Three electrons on a ring with a lattice of three wells

Three electrons (ħ = m = 1) move in the continuum on a ring of circumference 12, with −6 ≤ x ≤ 6, in the potential v(x) = −0.2 cos(πx/2). They have the softened Coulomb repulsion w(r) = 0.5/√(r² + 0.0625) along the chord r = (12/π)|sin(πΔx/12)|. E is the lowest doublet without flux. What does a flux Φ of half a quantum do?

Bounds, including those on w and one-electron levels, are rounded outwards (lower ones down, upper ones up). Gaps come from the printed numbers.

The lowest one-electron levels are:
Φ | orbital | free wavenumber | energy to first order in v | certified at least
0 | 1 | 0 | 0 + 0 | −0.017
0 | 2, 3 | ±(1/6)π | 0.137 + 0 ± 0 | 0.109, 0.109
0 | 4, 5 | ±(1/3)π | 0.548 + 0 ± 0 | 0.567, 0.567
½ | 1, 2 | ±(1/12)π | 0.034 + 0 ± 0 | 0.016, 0.016
½ | 3, 4 | ±(1/4)π | 0.308 + 0 ± 0.100 | 0.204, 0.404
Dropping w gives E ≥ −2 × 0.017 + 0.109 = 0.075, and w ≥ w(12/π) ≥ 0.130 for each of three pairs raises that to 0.465.

A preliminary trial state gives E ≤ 0.73. Bazley's inequality w ≥ P[P(w + c)⁻¹P]⁻¹P − c holds for any projection P and shift c > 0. If P keeps the orbital products with energy under the cutoff 0.73 + 3c, all others stay at or above 0.73, and a finite matrix gives the bound. Projected singly, the pairs in the orbitals (1,1,2), even or odd under exchange, would trade means for harmonic means:
pair | number | ⟨w⟩ | 1/⟨1/(w + 0.2)⟩ − 0.2
(1,1) even | 1 | 0.347 | 0.234
(1,2) odd | 1.5 | 0.350 − 0.186 ≈ 0.164 | 0.158
(1,2) even | 0.5 | 0.350 + 0.186 ≈ 0.536 | 0.353
First order is about 0.075 + 0.347 + 1.5 × 0.164 + 0.5 × 0.536 ≈ 0.936. The cutoff 1.33 keeps 44 doublets and gives 0.711.

Rayleigh–Ritz gives upper bounds, and gaps are relative to w's effect, 0.647.
c | cutoff | states | lower | upper | gap | time
0.2 | 1.33 | 44 | 0.711 | 0.727 | 2.5% | 40 ms
0.7 | 2.83 | 128 | 0.7180 | 0.7226 | 0.71% | 50 ms
1.5 | 5.23 | 330 | 0.7201 | 0.7219 | 0.28% | 0.11 s
3 | 9.73 | 836 | 0.72099 | 0.72157 | 0.090% | 0.56 s
At the fixed cutoff 5.23, c = 0.075 gives 0.7172, c = 0.75 gives 0.7193, c = 1.5 gives 0.7201 and c = 1.65 gives only the omitted states' 5.23 − 3 × 1.65 = 0.28. Altogether 0.72099 ≤ E ≤ 0.72157.

The same method encloses the other states.
state | bound without w | main orbitals and weight | lower | upper | minus E
lowest quartet at Φ = 0 | 0.201 | degenerate | 0.728660 | 0.728683 | [0.007090, 0.007693]
lowest doublet at Φ = ½ | 0.048 | degenerate | 0.70367 | 0.70433 | [−0.01790, −0.01666]
lowest quartet at Φ = ½ | 0.236 | degenerate | 0.756912 | 0.756932 | [0.035342, 0.035942]
The flux lowers the ground state by between 0.01666 and 0.01790. The ground state is a doublet at both fluxes.

Other repulsions give:
w | ground state at Φ = 0 | at Φ = ½ | shift
0.05/√(r² + 0.0625) | doublet [0.15977, 0.15994] | doublet [0.13168, 0.13185] | [−0.02826, −0.02792]
0.125/√(r² + 0.0625) | doublet [0.27102, 0.27162] | doublet [0.24448, 0.24512] | [−0.02714, −0.02590]
0.25/√(r² + 0.0625) | doublet [0.4335, 0.4347] | doublet [0.4108, 0.4121] | [−0.0239, −0.0214]
0.75/√(r² + 0.0625) | quartet [0.98662, 0.98680] | doublet [0.97422, 0.97519] | [−0.01258, −0.01143]